Two electrons in a plane in a cavity of radius 1.5, odd under reflection: a lower bound from the local energy, built term by term

Electrons 1 and 2 move in the xy plane around a fixed centre. Their distances from it are a and b, and from each other u, and ∇ acts on the coordinates of both. A hard wall confines them to a ≤ 1.5 and b ≤ 1.5. E is the lowest level with orbital angular momentum 0 whose spatial wave function is odd under y → −y. In atomic units
  H = −∇²/2 + V, with V = 1/u.
A large variational calculation gives E ≈ 7.49671 (computed). The task is to prove a lower bound without a basis set.

Use Hylleraas's coordinates s = a + b, t = a − b and u. Let p = ab, and let c = (a² + b² − u²)/(2ab) be the cosine of the angle at the centre. So V = 1/u, and the configurations are |t| ≤ u ≤ s, with a ≤ 1.5 and b ≤ 1.5. The Cartesian coordinates x₁, y₁, x₂, y₂ are measured from the centre. The lowest state is unique and has no nodes beyond those that its symmetry forces, so it is χ times a function of s, t and u that is even in t, where χ = x₁y₂ − y₁x₂. As ∇²χ = 0, ∇²(χf) = χΔf, where Δf = ∇²f + 2∇χ·∇f/χ. Then
  |∇s|² = 2, |∇t|² = 2, |∇u|² = 2, ∇s·∇t = 0, ∇s·∇u = s(1 − c)/u, ∇t·∇u = t(1 + c)/u, Δs = 3s/p, Δt = −3t/p, Δu = 6/u.

The local energy of φ = χ exp(−S) is
  W = Hφ/φ = V + ΔS/2 − |∇S|²/2.
For any state ψ of this form, integration by parts gives ⟨ψ|H − W|ψ⟩ = ∫|∇ψ − ψ∇φ/φ|²/2 ≥ 0, so E ≥ inf W (Barta's inequality). Here S must be finite inside the region. It may have cusps, but no kink across a surface, which would add a delta function to W. W is concave in the coefficients of S, so optimizing them is a convex problem with one constraint for each configuration, and only a few constraints are active. Adding a multiple of f to S changes W at the rate Δf/2 − ∇S·∇f. It can raise the best bound by at most its coefficient times the sum of these rates, weighted by the active constraints' Lagrange multipliers. Limits are for ε → 0⁺. Where W diverges, the constraint is that its leading coefficient is not negative, and the rates are those of that coefficient. The rates use the printed coefficients. Multipliers and optimized values are only computed. The multipliers add up to 1, apart from those where W diverges, and negligible ones are left out. “Proved” means that W ≥ the bound, with its denominators cleared, was verified rigorously for all configurations by Bernstein subdivision. Proved bounds are rounded down, and the gaps and their percentages come from the bounds and E as printed.

Start with S = αu + β(ln(2.25 − a²) + ln(2.25 − b²)), for which
  W = (3α + 1)/u − α² − 4β/(2.25 − a²) − 2βa²/(2.25 − a²)² − 4β/(2.25 − b²) − 2βb²/(2.25 − b²)² − (−βa/(2.25 − a²) − βb/(2.25 − b²))² − (βb/(2.25 − b²) − βa/(2.25 − a²))² − αs(1 − c)(−βa/(2.25 − a²) − βb/(2.25 − b²))/u − αt(1 + c)(βb/(2.25 − b²) − βa/(2.25 − a²))/u.
With β = −1 and α = 0.3, E ≥ 5.3 is proved, which leaves a gap of 2.2 to the computed E.
At the optimum, the active constraints are:
  (1) s = 1.36, t = 0, u = 1.36 (in line on opposite sides of the centre): multiplier 1
  (2) s = 2 − ε, t = 1, u = 1 (electron 1 at the wall, in line on the same side of the centre): ε²W → −2β² − 2β, multiplier 1.7
Constraint (1) lies on s = u, t = 0, where
  W = (3α + 1)/u − 32β/(9 − u²) − 16βu²/(9 − u²)² − (α − 4βu/(9 − u²))².

Each new term comes from a scan of simple ones, with constants sized from the variational wave function. Every candidate in turn is added, with all the coefficients roughly optimized, and one is picked by how much of the gap it closes, with a penalty for a long Δf. The other candidates shown are sampled afterwards, favouring those that gain, but leaving out any that beat it or nearly tie. Pairs of the candidates shown are tried too, though some may be skipped. A pair is kept only if it looks clearly better than those tried that include the term picked and have no tiny coefficient. The search also tries dropping a term that it added earlier, or changing any constant in it. These tries are reported only when they are adopted.

Round 1. About 100 candidates are tried for a term γf, including these:
  f = u³/s², Δf = 6u(3 + 2c)/s² + 12u³/s⁴ − 6u³/(s²p). It makes εW → −6γ at s = 1 + ε, t = 1, u = 1, so γ ≤ 0.
  f = t²/(10 + s + u), Δf = 4/(10 + s + u) − 6t²/(p(10 + s + u)) − 2t²(5 + 2c)/(u(10 + s + u)²) − 3st²/(p(10 + s + u)²) + 4st²(1 − c)/(u(10 + s + u)³) + 8t²/(10 + s + u)³. It makes εW → −25γ/48 at s = 1 + ε, t = 1, u = 1, so γ ≤ 0.
  f = a² + b², Δf = 16.
  f = ln(10 + s²), Δf = 4/(10 + s²) + 6s²/(p(10 + s²)) − 8s²/(10 + s²)². It makes εW → 6γ/11 at s = 1 + ε, t = 1, u = 1, so γ ≥ 0.
One more from the sample is left out, because its weighted sum of rates is unreliable.
With all the coefficients optimized again:
  f | rates at (1), (2) | weighted sum | best γ | bound
  u³/s² | −4.3, 0 | −4.3 | −0.30 | 5.89
  t²/(10 + s + u) | 0.16, 0 | 0.16 | no gain (meaning under about 1% of what is left to gain)
  a² + b² | 5.1, 0 | 5.1 | 0.40 | 7.26
  ln(10 + s²) | 0.64, 0 | 0.64 | 2.5 | 6.67
Keep a² + b², so that S = αu + β(ln(2.25 − a²) + ln(2.25 − b²)) + γ(a² + b²).
With γ = 0.4, β = −1 and α = −0.16, E ≥ 7.26 is proved, which leaves a gap of 0.24.
At the optimum, the active constraints are:
  (1) s = 1.91, t = 0, u = 1.21 (79° apart as seen from the centre): multiplier 1
  (2) s = 2 − ε, t = 1, u = 1 (electron 1 at the wall, in line on the same side of the centre): ε²W → −2β² − 2β, multiplier 1
Constraint (1) lies on t = 0, where
  W = −α²(s² − u²)/s² + (3α + 1)/u + 8γ − 32β/(9 − s²) − 16βs²/(9 − s²)² − (αu/s + γs − 4βs/(9 − s²))².

Round 2. About 100 candidates are tried for a term δf, including these:
  f = a⁴ + b⁴, Δf = 24a² + 24b².
  f = t²/(10 + s + u). It makes εW → −25δ/48 at s = 1 + ε, t = 1, u = 1, so δ ≤ 0.
  f = u/(2 + s)², Δf = 6/(u(2 + s)²) − 4s(1 − c)/(u(2 + s)³) − 6su/(p(2 + s)³) + 12u/(2 + s)⁴. It makes εW → −2δ/9 at s = 1 + ε, t = 1, u = 1, so δ ≤ 0.
  f = s²u, Δf = 2s²(5 − 2c)/u + 4u + 6s²u/p. It makes εW → 6δ at s = 1 + ε, t = 1, u = 1, so δ ≥ 0.
  f = ln(3 + u), Δf = 6/(u(3 + u)) − 2/(3 + u)².
  f = u/(0.5 + s)², Δf = 6/(u(0.5 + s)²) − 4s(1 − c)/(u(0.5 + s)³) − 6su/(p(0.5 + s)³) + 12u/(0.5 + s)⁴. It makes εW → −16δ/9 at s = 1 + ε, t = 1, u = 1, so δ ≤ 0.
With all the coefficients optimized again:
  f | rates at (1), (2) | weighted sum | best δ | bound
  a⁴ + b⁴ | 7.3, 0 | 7.3 | 0.015 | 7.368
  t²/(10 + s + u) | 0.15, 0 | 0.15 | no gain
  u/(2 + s)² | 0.032, 0 | 0.032 | no gain
  s²u | 2.5, 0 | 2.5 | 0.016 | 7.301
  ln(3 + u) | −0.051, 0 | −0.051 | −1.2 | 7.327
  u/(0.5 + s)² | 0.22, 0 | 0.22 | no gain
Keep a⁴ + b⁴, so that S = αu + β(ln(2.25 − a²) + ln(2.25 − b²)) + γ(a² + b²) + δ(a⁴ + b⁴).
With δ = 0.015, γ = 0.384, β = −0.999 and α = −0.15, E ≥ 7.365 is proved, which leaves a gap of 0.13.
At the optimum, the active constraints are:
  (1) s = 1.3, t = 0, u = 1.3 (in line on opposite sides of the centre): multiplier 0.62993
  (2) s = 2.34, t = 0, u = 1.06 (54° apart as seen from the centre): multiplier 0.37
  (3) s = 2.984, t = 0, u = 0.2 (8° apart as seen from the centre): multiplier 0.00007

Round 3. About 100 candidates are tried for a term ηf, including these:
  f = t²/(10 + s²), Δf = 4/(10 + s²) − 6t²/(p(10 + s²)) − 4t²/(10 + s²)² − 6s²t²/(p(10 + s²)²) + 16s²t²/(10 + s²)³. It makes εW → −72η/121 at s = 1 + ε, t = 1, u = 1, so η ≤ 0.
  f = t²/(5 + u²), Δf = 4/(5 + u²) − 6t²/(p(5 + u²)) − 8t²(3 + c)/(5 + u²)² + 16t²u²/(5 + u²)³. It makes εW → −η at s = 1 + ε, t = 1, u = 1, so η ≤ 0.
  f = u/(2 + s), Δf = 6/(u(2 + s)) − 2s(1 − c)/(u(2 + s)²) − 3su/(p(2 + s)²) + 4u/(2 + s)³. It makes εW → −η/3 at s = 1 + ε, t = 1, u = 1, so η ≤ 0.
  f = st²/(s² + t²), Δf = 4s(s⁴ − 13s²t² + 6t⁴)/((s² + t²)²(s² − t²)). It makes εW → −3η/2 at s = 1 + ε, t = 1, u = 1, so η ≤ 0.
  f = u/(5 + s), Δf = 6/(u(5 + s)) − 2s(1 − c)/(u(5 + s)²) − 3su/(p(5 + s)²) + 4u/(5 + s)³. It makes εW → −η/12 at s = 1 + ε, t = 1, u = 1, so η ≤ 0.
  f = ln(3 + u).
  f = u³/(0.5 + s)³, Δf = 30u/(0.5 + s)³ − 18su(1 − c)/(0.5 + s)⁴ − 9su³/(p(0.5 + s)⁴) + 24u³/(0.5 + s)⁵. It makes εW → −16η/9 at s = 1 + ε, t = 1, u = 1, so η ≤ 0.
With all the coefficients optimized again:
  f | rates at (1), (2), (3) | weighted sum | best η | bound
  t²/(10 + s²) | 0.17, 0.13, 0.11 | 0.16 | no gain
  t²/(5 + u²) | 0.30, 0.33, 0.40 | 0.31 | no gain
  u/(2 + s) | −0.36, 0.20, 1.7 | −0.15 | −0.64 | 7.404
  st²/(s² + t²) | 1.5, 0.85, 0.67 | 1.3 | no gain
  u/(5 + s) | −0.096, 0.055, 0.59 | −0.040 | −1.8 | 7.403
  ln(3 + u) | −0.018, −0.10, −0.59 | −0.048 | −1.3 | 7.428
  u³/(0.5 + s)³ | −1.6, 0.44, 0.064 | −0.85 | −0.016 | 7.374
Keep ln(3 + u), so that S = αu + β(ln(2.25 − a²) + ln(2.25 − b²)) + γ(a² + b²) + δ(a⁴ + b⁴) + η ln(3 + u).
With η = −1.3, δ = 0.015, γ = 0.382, β = −0.999 and α = 0.143, E ≥ 7.425 is proved, which leaves a gap of 0.072.
At the optimum, the active constraints are:
  (1) s = 1.4, t = 0, u = 1.4 (in line on opposite sides of the centre): multiplier 0.44994
  (2) s = 1.72, t = 0, u = 1.72 (in line on opposite sides of the centre): multiplier 0.39
  (3) s = 2.54, t = 0, u = 0.5 (23° apart as seen from the centre): multiplier 0.16
  (4) s = 2.98, t = 0, u = 0.1 (4° apart as seen from the centre): multiplier 0.00006

Round 4. About 90 candidates are tried for a term ζf, including these:
  f = u/(5 + s)², Δf = 6/(u(5 + s)²) − 4s(1 − c)/(u(5 + s)³) − 6su/(p(5 + s)³) + 12u/(5 + s)⁴. It makes εW → −ζ/36 at s = 1 + ε, t = 1, u = 1, so ζ ≤ 0.
  f = u(s² + t²), Δf = 2(3s² + 3t² + 20u²)/u.
  f = u/(0.5 + s)². It makes εW → −16ζ/9 at s = 1 + ε, t = 1, u = 1, so ζ ≤ 0.
  f = ln(0.5 + s − u), Δf = −6/(u(0.5 + s − u)) + 3s/(p(0.5 + s − u)) − 4/(0.5 + s − u)² + 2s(1 − c)/(u(0.5 + s − u)²). It makes εW → 6ζ at s = 1 + ε, t = 1, u = 1, so ζ ≥ 0.
  f = su², Δf = 4s(5 − c) + 3su²/p. It makes εW → 3ζ at s = 1 + ε, t = 1, u = 1, so ζ ≥ 0.
With all the coefficients optimized again:
  f | rates at (1), (2), (3), (4) | weighted sum | best ζ | bound
  u/(5 + s)² | −0.037, −0.046, 0.095, 0.45 | −0.019 | −1.7 | 7.443
  u(s² + t²) | 18, 9.4, 13, 93 | 14 | 0.0015 | 7.437
  u/(0.5 + s)² | −0.78, −0.30, 0.76, 2.9 | −0.35 | −0.013 | 7.432
  ln(0.5 + s − u) | 4.3, 3.5, −5.0, −66 | 2.5 | 0.010 | 7.438
  su² | 11, 0.78, 15, 18 | 7.7 | 0.0016 | 7.434
Keep u/(5 + s)², so that S = αu + β(ln(2.25 − a²) + ln(2.25 − b²)) + γ(a² + b²) + δ(a⁴ + b⁴) + η ln(3 + u) + ζu/(5 + s)².
With ζ = −2, η = −1, δ = 0.018, γ = 0.373, β = −0.9994 and α = 0.115, E ≥ 7.441 is proved, which leaves a gap of 0.056.
At the optimum, the active constraints are:
  (1) s = 1.45, t = 0, u = 1.04 (92° apart as seen from the centre): multiplier 0.717
  (2) s = 2.24, t = 0, u = 2.24 (in line on opposite sides of the centre): multiplier 0.2
  (3) s = 2.56, t = 0, u = 0.77 (35° apart as seen from the centre): multiplier 0.08
  (4) s = 2.9, t = 0, u = 0.3 (12° apart as seen from the centre): multiplier 0.003

Round 5. About 90 candidates are tried for a term κf, including these:
  f = su².
  f = st², Δf = 4s − 3st²/p.
  f = u/(0.5 + s), Δf = 6/(u(0.5 + s)) − 2s(1 − c)/(u(0.5 + s)²) − 3su/(p(0.5 + s)²) + 4u/(0.5 + s)³.
  f = 1/(10 + s + u), Δf = −6/(u(10 + s + u)²) − 3s/(p(10 + s + u)²) + 8/(10 + s + u)³ + 4s(1 − c)/(u(10 + s + u)³).
  f = s³, Δf = 12s + 9s³/p.
With all the coefficients optimized again:
  f | rates at (1), (2), (3), (4) | weighted sum | best κ | bound
  su² | 11, −53, 5.5, 13 | −2.2 | −0.0022 | 7.445
  st² | 2.9, 4.5, 5.1, 5.8 | 3.4 | 0.0095 | 7.473
  u/(0.5 + s) | 0.0966, −0.771, 1.01, 2.83 | 0.0044 | no gain
  1/(10 + s + u) | −0.014, 0.043, 0.042, 0.20 | 0.0025 | no gain
  s³ | 18, −39, −140, −990 | −9.1 | −0.0033 | 7.470
Keep st², so that S = αu + β(ln(2.25 − a²) + ln(2.25 − b²)) + γ(a² + b²) + δ(a⁴ + b⁴) + η ln(3 + u) + ζu/(5 + s)² + κst².
With κ = 0.01, ζ = −2.2, η = −1, δ = 0.017, γ = 0.3755, β = −0.9998 and α = 0.116, E ≥ 7.471 is proved, which leaves a gap of 0.026.

So far, S = 0.116u − 0.9998(ln(2.25 − a²) + ln(2.25 − b²)) + 0.3755(a² + b²) + 0.017(a⁴ + b⁴) − ln(3 + u) − 2.2u/(5 + s)² + 0.01st²
gives E ≥ 7.471. The gap is 1.2% of the first one. Optimized, all the terms give 7.473, and leaving out one that was added earlier would give:
  without a² + b²: 7.01
  without a⁴ + b⁴: 7.386
  without ln(3 + u): 7.438
  without u/(5 + s)²: 7.428

The search went further. Those steps are left out, as each gained little or was not proved, but they did lead to a better bound. The best one proved is E ≥ 7.475, which leaves a gap of 0.022, and comes from
  S = 0.1876u − 0.9997(ln(2.25 − a²) + ln(2.25 − b²)) + 0.377(a² + b²) + 0.0167(a⁴ + b⁴) − 1.3 ln(3 + u) − 1.8u/(5 + s)² + 0.01st² − 0.6u³/(5 + s)³.